Size consistency of a 2-RDM bound: one C–H σ bond and one C–S σ bond of dimethyl sulfone with its S–C3 bond stretched to 2.10 Å, far from one N–O π bond of nitroxyl with its N–H bond stretched to 2.70 Å

A. Dimethyl sulfone (C₂H₆O₂S, SMILES CS(C)(=O)=O, with its heavy atoms numbered from the left), with its S–C3 bond stretched from 1.81 to 2.10 Å. Bond lengths in Å: C3–H10 1.08. We keep 4 electrons in 4 atom-centred combinations of RHF/6-31G orbitals, and freeze the other 46. They are 1 = sp(C3→H10), 2 = s(H10), 3 = sp(S→C3), 4 = sp(C3→S).

B. Nitroxyl (HNO, SMILES N=O), with its N–H bond stretched from 1.06 to 2.70 Å. Bond lengths in Å: N–O 1.20. We keep 2 electrons in 2 atom-centred combinations of RHF/def2-SVP orbitals, and freeze the other 14. They are 5 = p(N), 6 = p(O).

H = Σ h_pq E_pq + ½ Σ (pq|rs)(E_pq E_rs − δ_qr E_ps), where E_pq = a_p†a_q + b_p†b_q, and a and b annihilate up and down electrons. Our bounds are for this finite model, defined by these rounded integrals, with h_pq = h_qp, (pq|rs) = (qp|rs) = (rs|pq) and all others zero. All energies are in millihartree.
h11 = −1835, h22 = −1454, h33 = −1646, h44 = −1745, h55 = −967, h66 = −1236, h12 = −426, h13 = −38, h14 = −114, h23 = −14, h24 = −16, h34 = −328, h56 = −163
(11|11) = 787, (11|22) = 493, (11|33) = 298, (11|44) = 561, (22|22) = 828, (22|33) = 226, (22|44) = 343, (33|33) = 640, (33|44) = 360, (44|44) = 572, (55|55) = 752, (55|66) = 392, (66|66) = 823
(12|12) = 14, (13|13) = 2, (14|14) = 57, (24|24) = 5, (34|34) = 12, (56|56) = 6
(11|12) = 3, (11|13) = 6, (11|14) = 15, (11|23) = −2, (11|24) = 6, (22|12) = 25, (22|13) = 6, (22|14) = 7, (22|23) = −6, (22|24) = −15, (22|34) = 4, (33|12) = −2, (33|13) = −5, (33|14) = 24, (33|23) = −2, (33|24) = 9, (33|34) = 32, (44|12) = −13, (44|13) = 3, (44|14) = 22, (44|24) = 13, (44|34) = 13, (55|56) = −8, (66|56) = −10
(12|13) = 1, (12|14) = 3, (12|24) = −2, (12|34) = 1, (13|14) = −3, (14|23) = 1, (14|24) = −1, (14|34) = 5, (24|34) = 1

A and B are so far apart that they don't interact, but we treat them as one system, with one electron removed, so N = 5. Does the error of a lower bound add over the two, and how cheaply can we bound the energy E of the lowest doublet to within 0.7, using no density matrix that covers a whole molecule? The variational 2-RDM (two-electron reduced density matrix) lower bound, or bootstrap, is a semidefinite program. Its unknowns are the one- and two-body moments (expectation values), and it minimizes ⟨H⟩ under conditions that the true state meets. The moments that it finds, the minimizer, need not be those of any state. They can be taken real, and averaged over spin rotations, the changes of orbitals' signs that leave H unchanged and a common phase of A's orbitals. For an open shell, averaging over rotations makes the program smaller but the bound weaker. We start with the sum rules ⟨N⟩ = 5, ⟨E_pq N⟩ = 5⟨E_pq⟩ and ⟨S²⟩ = ¾, and with ⟨O†O⟩ ≥ 0 for every O that removes two electrons (the P condition), adds two (Q) or moves one (G). At each step we try further conditions, going on to larger ones, up to a limit, if none gains much. We shortlist them by their results, and from that list keep the cheapest that meets the target, or else the cheapest that gains at least three quarters as much as the best.

For orbital 1, say, n1 = E11, q1 = n1 − 1, S1 is its spin, and s1 projects on single occupation. A configuration lists the number of electrons in each orbital. The upper bound comes from a trial state, here the lowest doublet eigenvector, at −6985.20. Its main configurations, with their weights rounded down, are 101111 14.8%, 011111 11.6%, 111011 8.1%, 101102 6.0%, 201011 5.9%, 102011 5.6%. Numbers are computed in floating point unless they are called proved. Proved bounds are rounded outwards. Unproved energies and gains can be off by 1 in their last digit, as we round them so that they add up. Working uses the printed numbers, an expectation value given without working uses the unrounded moments, and a 0 may be a small number rounded.

The best way to share the electrons is A with 3 electrons and spin ½, at −4955.94, and B with 2 electrons and spin 0, at −2029.26. On each alone, P, Q and G leave gaps of 1.95 and 0.00, which add up to 1.95. H has no terms that link A and B, so equally good minimizers can differ in the moments that do, and a difference or violation there may cost no energy.

Step 1. P, Q and G give −7012.17, which leaves a gap of 26.97. We show a few of the moments, rounded, in units of 10⁻³. We mostly pick ones that differ a lot from the trial state's, or that a test below depends on.
moment | meaning | trial state | minimizer
q5 | excess electrons in p(N) of B | −221 | −403
q6 | excess electrons in p(O) of B | 221 | 42
s2 | s(H10) of A singly occupied | 470 | 543
q1q2 | excess electrons in sp(C3→H10) of A times excess electrons in s(H10) of A | −157 | −235
S5·S6 | spin correlation of p(N) of B and p(O) of B | −504 | −291
E21 | an electron from sp(C3→H10) of A to s(H10) of A | 646 | 754
E43 | an electron from sp(S→C3) of A to sp(C3→S) of A | 806 | 827
Against the trial state, the minimizer changes the terms of H that move no electrons by −51.8. Among the others, it saves most on moving an electron from sp(C3→H10) of A to s(H10) of A (−90.1).

From the trial state to the minimizer, A's mean number of electrons goes 3.0000 → 3.3612, its variance 0.0000 → 0.0512 and its squared spin 0.7500 → 0.4781. A's energy changes by −266.63, and B's by +239.66.

At each step we separately build a bound on each molecule's own energy, and may reserve a numbered test for one of them, even if other kinds of test promise more. To find the other numbered tests, we scan thousands of simple inequalities at the minimizer, and pick a few that it breaks, favouring short ones with a large estimated gain.

(1) X = −q5 − q6, or 2 less the electrons in molecule B, takes integer values, so X² ≥ X.
⟨X⟩ = ⟨−q5 − q6⟩ = −(−403) − 42 = 361
⟨X²⟩ = ⟨2 − s5 − s6 + 2 q5q6⟩ = 2000 − 555 − 762 + 2(−251) = 181
⟨½X(X − 1)⟩ = ½(181) − ½(361) = −90, which is impossible. The trial state gives 0.

(2) An odd number of electrons in sp(S→C3) of A and sp(C3→S) of A leaves a net spin. With Y = 2 q1 + 2 q2 + q3 + q4 + 1 and T = S3 + S4, Y + 2Tz is odd, so its square is at least 1, and averaging over rotations gives 3Y² + 4T² ≥ 3.
⟨Y²⟩ = ⟨11 + 4 q1 + 4 q2 + 2 q3 + 2 q4 − 4 s1 − 4 s2 − s3 − s4 + 8 q1q2 + 4 q1q3 + 4 q1q4 + 4 q2q3 + 4 q2q4 + 2 q3q4⟩ = 11000 + 4(−67) + 4(−350) + 2(4) + 2(−226) − 4(577) − 4(543) − 671 − 553 + 8(−235) + 4(−6) + 4(−109) + 4(−41) + 4(65) + 2(−274) = 392
⟨T²⟩ = ⟨¾ s3 + ¾ s4 + 2 S3·S4⟩ = ¾(671) + ¾(553) + 2(−375) = 168
⟨3Y² + 4T² − 3⟩ = 3(392) + 4(168) − 3000 = −1152, which is impossible. The trial state gives 3.7.

(3) Let F be the part of H on molecule B.
Diagonalizing it for each number of electrons and spin that can occur there, and rounding down to eighths, shows that F is at least: (0, 0) 0, (1, ½) −1312.875, (2, 0) −2029.375, (2, 1) −1817, (3, ½) −1945.375, (4, 0) −1275.
With X = n5 + n6 − 2, it follows that F ≥ L = −2029.375 − 716 X. This is a subsystem constraint.
As plain numbers, the minimizer has ⟨F⟩ = −1789.6 and ⟨X⟩ = −0.3612, so ⟨F − L⟩ = −1789.6 + 2029.375 + 716(−0.3612) ≈ −18.84, which is impossible. The trial state gives 0.12.

Erdahl's T1 condition is ⟨O†O + OO†⟩ ≥ 0 for any sum O of products of three annihilators. The three-body terms cancel. Braces limit O to some orbitals. Doublet or quartet limits O to that spin. We can ask that a few orbitals have a positive reduced density matrix, with only the electron numbers and spins that the other orbitals can complete. Its higher moments are new unknowns, shared with any other condition on those orbitals. A triangle inequality says that the probabilities of an occupation pattern on three spin orbitals and of its opposite have a nonnegative sum. The Brillouin conditions are ⟨[H, E_pq]⟩ = 0, which holds in any eigenstate.
A condition's cost is its number of Lagrange multipliers: one for an equation or inequality, and r(r + 1)/2 for each spin block with r rows, which makes 2034 for P, Q and G. Its least eigenvalue is that of its matrix at the current minimizer, in the moments' units, with a row for each distinct product of operators. Its gain is the rise in the bound when we add it and solve again. A density matrix has a row for each allowed state. Higher moments are chosen to make the least eigenvalue as large as possible, even where kept conditions share them.
We usually include T1 or T2 on one whole molecule, drawn at random. To search for good orbitals for another condition, we estimate the gains of many choices, solve with up to three of the most promising, and list the best. Other candidates may just take the orbitals of a numbered test. In all we solve with 14 conditions, and list 10.
condition | cost | least eigenvalue | gain
(1) alone | 1 | – | 24.43
(3) alone | 1 | – | 16.09
(2) alone | 1 | – | 21.70
T1 on {5,6} | 3 | −51 | 24.12
doublet T1 on {5,6} | 3 | −51 | 24.12
Brillouin conditions | 15 | – | 0.00
(1) for every choice of orbitals | 15 | – | 24.51
T1 on {1,5,6} | 37 | −51 | 24.12
density matrix of {1,3,4} | 104 | −0.38 | 3.10
all triangle inequalities | 440 | −6.3 | 0.23
Nothing comes from the Brillouin conditions, since P, Q and G are the same in any orbitals, so that no rotation of the minimizer can lower its energy. We keep (1) alone, and the gap falls to 2.54.

Step 2. The unit is now 10⁻⁴.
moment | meaning | trial state | minimizer
q1q2 | excess electrons in sp(C3→H10) of A times excess electrons in s(H10) of A | −1574 | −1649
S1·S2 | spin correlation of sp(C3→H10) of A and s(H10) of A | −1335 | −1469
S1·S4 | spin correlation of sp(C3→H10) of A and sp(C3→S) of A | −47 | −121
S2·S4 | spin correlation of s(H10) of A and sp(C3→S) of A | −10 | −71
E21 | an electron from sp(C3→H10) of A to s(H10) of A | 6462 | 6556

A's mean number of electrons goes 3.0000 → 3.0091, its variance 0.0000 → 0.0090 and its squared spin 0.7500 → 0.7242. A's energy changes by −9.027, and B's by +6.484.

(4) An odd number of electrons in molecule A leaves a net spin. With Y = q1 + q2 + q3 + q4 + 1 and T = S1 + S2 + S3 + S4, Y + 2Tz is odd, so 3Y² + 4T² ≥ 3.
⟨Y²⟩ = ⟨5 + 2 q1 + 2 q2 + 2 q3 + 2 q4 − s1 − s2 − s3 − s4 + 2 q1q2 + 2 q1q3 + 2 q1q4 + 2 q2q3 + 2 q2q4 + 2 q3q4⟩ = 50000 + 2(−1828) + 2(−4547) + 2(−1030) + 2(−2504) − 5512 − 4842 − 6276 − 5015 + 2(−1649) + 2(−140) + 2(−891) + 2(50) + 2(991) + 2(−2583) = 93
⟨T²⟩ = ⟨¾ s1 + ¾ s2 + ¾ s3 + ¾ s4 + 2 S1·S2 + 2 S1·S3 + 2 S1·S4 + 2 S2·S3 + 2 S2·S4 + 2 S3·S4⟩ = ¾(5512) + ¾(4842) + ¾(6276) + ¾(5015) + 2(−1469) + 2(−111) + 2(−121) + 2(188) + 2(−71) + 2(−2911) ≈ 7244
⟨3Y² + 4T² − 3⟩ = 3(93) + 4(7244) − 30000 = −745, which is impossible. The trial state gives 0.

(5) X = −q1 − q2, or 2 less the electrons in sp(C3→H10) of A and s(H10) of A, takes integer values, so X² ≥ X.
⟨X⟩ = ⟨−q1 − q2⟩ = −(−1828) − (−4547) = 6375
⟨X²⟩ = ⟨2 − s1 − s2 + 2 q1q2⟩ = 20000 − 5512 − 4842 + 2(−1649) = 6348
⟨½X(X − 1)⟩ = ½(6348) − ½(6375) = −13.5, which is impossible. The trial state gives 1.9.

T2 is like T1, but for products of a creator followed by two annihilators. Three sets in braces give the orbitals for each of O's three factors.
We solve with 16 conditions, and list 9.
condition | cost | least eigenvalue | gain
(5) alone | 1 | – | 0.08
(4) alone | 1 | – | 0.16
density matrix of {1,2} | 15 | −2.7 | 0.10
(1) for every choice of orbitals | 15 | – | 0.08
T1 on {1,2}{1,4}{2,3} | 88 | −37 | 0.90
doublet T1 on {1,2,3,4} | 210 | −30 | 1.28
T1 on {1,2,3,4} | 220 | −37 | 1.52
density matrices of {1,2,3}, {1,2,4} and {2,3,4} | 312 | −2.3 | 2.04
T2 on {2,3,4} | 423 | −21 | 0.09
The last addition has cut the gain of (1) for every choice of orbitals from 24.51 to 0.08. We keep the density matrices of {1,2,3}, {1,2,4} and {2,3,4}, and the gap falls to 0.50.

In place of our additions, the density matrices of {1,2,3,4} and {5,6} would treat each molecule exactly, cost 861 and leave 0.00. Since H conserves A's number of electrons, we could also fix it with further sum rules, and take the least of the bounds for all possible numbers. For those nearest the trial state's, P, Q and G alone then give −5779.77 for 2, −6987.38 for 3 and −6951.29 for 4.

T2′ extends T2 by letting each of its two squares add its own single annihilators, on any of the same orbitals, to O.
Our two additions cost 313, and meet the target. Leaving out each addition in turn would lose 21.98 and 2.04. For comparison, P, Q and G would leave 1.00 with all of T1 at a cost of 2695, or 21.74 with all of T2′ at a cost of 30201.

For the member of the multiplet with Sz = S, which S₊ annihilates, instead of the average over rotations, P, Q and G alone would cost 5772 and leave an energy gap of 5.97.

For the conditions that we kept, the Lagrange multipliers write H as a constant plus terms with nonnegative expectation values (a sum-of-squares certificate, too long to print). Rounding them and the trial state, checking in exact arithmetic and rounding the result outwards proves −6985.71 ≤ E ≤ −6985.20.
Evaluating the certificate in the trial state shows where the remaining gap is, rounded so as to add up: 0.01 in P, 0.04 in Q, 0.41 in G and 0.04 in the density matrices of {1,2,3}, {1,2,4} and {2,3,4}. The other condition has under 0.01.